Weighted clusters for the spin-1 bilinear-biquadratic model on the stacked J₁–J₂ square lattice, J = (−1, −1, −1), b = 4

Spins 1 sit on the infinite stacked J₁–J₂ square lattice (identical layers directly above each other). Its 3D cell has one site (A), and A(1,0,0) is A shifted by (1,0,0) cells. Each cell's five bonds form three symmetry classes:
class 1, J₁ = −1: A–A(1,0,0), A–A(0,1,0) (in a layer, making sheets)
class 2, J₂ = −1: A–A(1,1,0), A–A(1,−1,0) (in a layer, making sheets)
class 3, J₃ = −1: A–A(0,0,1) (between layers, making chains)
H = Σ J [Sᵢ·Sⱼ + b (Sᵢ·Sⱼ)²] counts each bond once, with b = 4 and ħ = 1. Bound the ground-state energy per site, e.

Bounds are rounded outwards (lower ones down, upper ones up), and a tiny safety margin can shift even round values. Gaps and percentages come from the printed numbers.

Let c₁, c₂, c₃ be the means of ⟨S·S⟩ over each class and q₁, q₂, q₃ those of ⟨(S·S)²⟩ over each class. Then e = −2c₁ − 2c₂ − c₃ − 8q₁ − 8q₂ − 4q₃. One bond has S·S = −2, −1, 1 at total spin 0, 1, 2, with levels −14, −3, −5. Term by term, e ≥ −5 × 14 = −70.0000.

Any state bounds e from above. These repeat a unit along the given cell vectors, perhaps with commuting or disjoint gates on top, so that interval arithmetic can evaluate them on the infinite lattice.
optimized unit | repeated by | e ≤
one unentangled spin | (1,0,0) (0,1,0) (0,0,1) | −40 + 10⁻⁶
one 9-site cluster | (1,2,−1) (1,0,2) (1,−1,−1) | −40.6196
one 9-site cluster joined by three 3-site gates | (2,1,1) (1,−1,−1) (0,2,−1) | −40.8735

For Anderson's cluster bound, spread one cell's total couplings, −2 for c₁, −2 for c₂, −1 for c₃, −8 for q₁, −8 for q₂ and −4 for q₃, over the matching terms in a cluster, to make an operator W. Averaged over its symmetry copies, ⟨W⟩ = e in the ground state, so e ≥ λ for its lowest eigenvalue λ. The weights can be tuned, and other terms added with weights that cancel over equivalent places, since neither changes that average. These are five of 24 clusters tried with tuned weights, each the best trade-off of bound and simplicity in its size range, except IV, picked as a weaker contrast:
I, a square with two of its 24 neighbours: A, A(1,0,0), A(1,0,1), A(0,0,1), A(0,1,0), A(0,−1,0)
II, a class-3 bond with five of its 18 neighbours: A, A(0,0,1), A(−1,0,0), A(0,1,0), A(0,−1,0), A(−1,1,0), A(−1,−1,0)
III, a class-3 bond with six of its 18 neighbours: A, A(0,0,1), A(−1,0,0), A(0,1,0), A(0,−1,0), A(1,0,0), A(−1,1,0), A(−1,−1,0)
IV, a square with four of its 28 neighbours: A, A(0,0,1), A(1,1,1), A(1,1,0), A(1,0,0), A(0,1,0), A(1,0,1), A(0,1,1)
V, a class-3 bond with eight of its 18 neighbours: A, A(0,0,1), A(−1,0,0), A(0,1,0), A(0,−1,0), A(1,0,0), A(−1,1,0), A(−1,−1,0), A(1,1,0), A(1,−1,0)

The table has certified lower bounds on e, with the number of free weights in brackets. The gap is from a row's best bound to the best trial state's energy, relative to 14.2068, that state's depth below the infinite-temperature energy −80/3.
cluster | sites | bonds by class | equal weights | tuned weights | added pair terms | added four-site terms | gap | seconds
I | 6 | 4+2+2 | −49.3122 | −46.8640 (6) | −46.5836 (10) | −46.5836 (11) | 40% | 0.3
II | 7 | 7+4+1 | −46.7220 | −44.8684 (8) | −44.8647 (12) | −44.8640 (26) | 28% | 2
III | 8 | 8+6+1 | −47.0019 | −44.6484 (12) | −44.6049 (22) | −44.6049 (75) | 26% | 26
IV | 8 | 8+4+4 | −47.5960 | none free | none free | none free | 47% | 0.1
V | 10 | 12+8+1 | −46.0177 | −43.5183 (4) | −43.5173 (6) | not run | 19% | 12
On V, tuned weights close 49% of the gap from −46.0177 and added pair terms 0.019%. The 7 sites of II beat the 8 of IV by 2.732.

Number the sites of V from 1 to 10. Each row's terms share its weight evenly.
for | terms | equal weight | mean in a ground state of that W | tuned weight
c₁ | 1–3, 1–4, 1–5, 1–6 | −2/3 | −0.030 | −7.17
c₁ | 3–7, 3–8, 4–7, 4–9, 5–8, 5–10, 6–9, 6–10 | −4/3 | −0.490 | 5.17
c₂ | 1–7, 1–8, 1–9, 1–10 | −1 | −0.095 | −3.74
c₂ | 3–4, 3–5, 4–6, 5–6 | −1 | −0.419 | 1.74
c₃ | 1–2 | −1 | −1.500 | −1
q₁ | 1–3, 1–4, 1–5, 1–6 | −8/3 | 1.778 | −13.48
q₁ | 3–7, 3–8, 4–7, 4–9, 5–8, 5–10, 6–9, 6–10 | −16/3 | 2.461 | 5.48
q₂ | 1–7, 1–8, 1–9, 1–10 | −4 | 1.868 | −9.89
q₂ | 3–4, 3–5, 4–6, 5–6 | −4 | 2.342 | 1.89
q₃ | 1–2 | −4 | 3.500 | −4
Equal weights let q₁ be 1.778 on 1–3 but 2.461 on the equivalent 3–7. Tuning gives these two terms the weights −3.4 and 0.69, and both means become 2.186 in a mixture of the tuned W's lowest states. For total Sᶻ = 0, 1, 2, 3, 4, W's lowest levels are −43.5190, −43.4372, −43.3731, −42.9510, −42.3918, and no other sector goes below the least of them. With these rounded weights, interval Cholesky factorization proves W ≥ −43.5191, so e ≥ −43.5191. The table's −43.5183 comes from a separate certificate, with the weights tuned to seven decimals.

The best lower bound is the table's entry for V with added pair terms, whose certificate isn't printed. So −43.5173 ≤ e ≤ −40.8735, which is 0.8735 to 3.5173 below the unentangled state's −40. Diagonalizing 12 sites with periods (2,0,−1) (1,2,1) (1,−2,1) gives an uncertified −42.8451.
uncertified mean | optimum of cluster V | best trial state | difference × coefficient in e
c₁ | −0.1925 | −0.1468 | −0.0914
c₂ | −0.1895 | −0.1105 | −0.1580
c₃ | −0.4720 | 0.0000 | −0.4720
q₁ | 2.1815 | 2.1228 | 0.4696
q₂ | 2.1768 | 2.0776 | 0.7936
q₃ | 2.4716 | 1.9464 | 2.1008
The last column adds up to 2.6426, which differs from cluster V's gap of 2.6438 owing to rounding.

Retuning cluster III, without added terms, at other values of b gives these bounds, beside some of its uncertified means:
b | e ≥ | q₁ | q₂ | q₃
1 | −10.0001 | 1.79 | 1.79 | 1.79
2 | −21.5139 | 2.19 | 2.39 | 2.39
3 | −33.0756 | 2.16 | 2.42 | 2.42
5 | −56.2256 | 2.14 | 2.43 | 2.44
6 | −67.8053 | 2.13 | 2.44 | 2.45
8 | −90.9681 | 2.12 | 2.44 | 2.46
Used as a trial state at another b, the original ground state has energy e + (−2q₁ − 2q₂ − q₃)(b − 4), which can't be below that row's bound. Since e ≤ −40.8735, b = 8 gives 2q₁ + 2q₂ + q₃ ≤ (−90.9681 + 40.8735)/(−4) ≤ 12.524 and b = 1 gives 2q₁ + 2q₂ + q₃ ≥ (−10.0001 + 40.8735)/3 ≥ 10.291.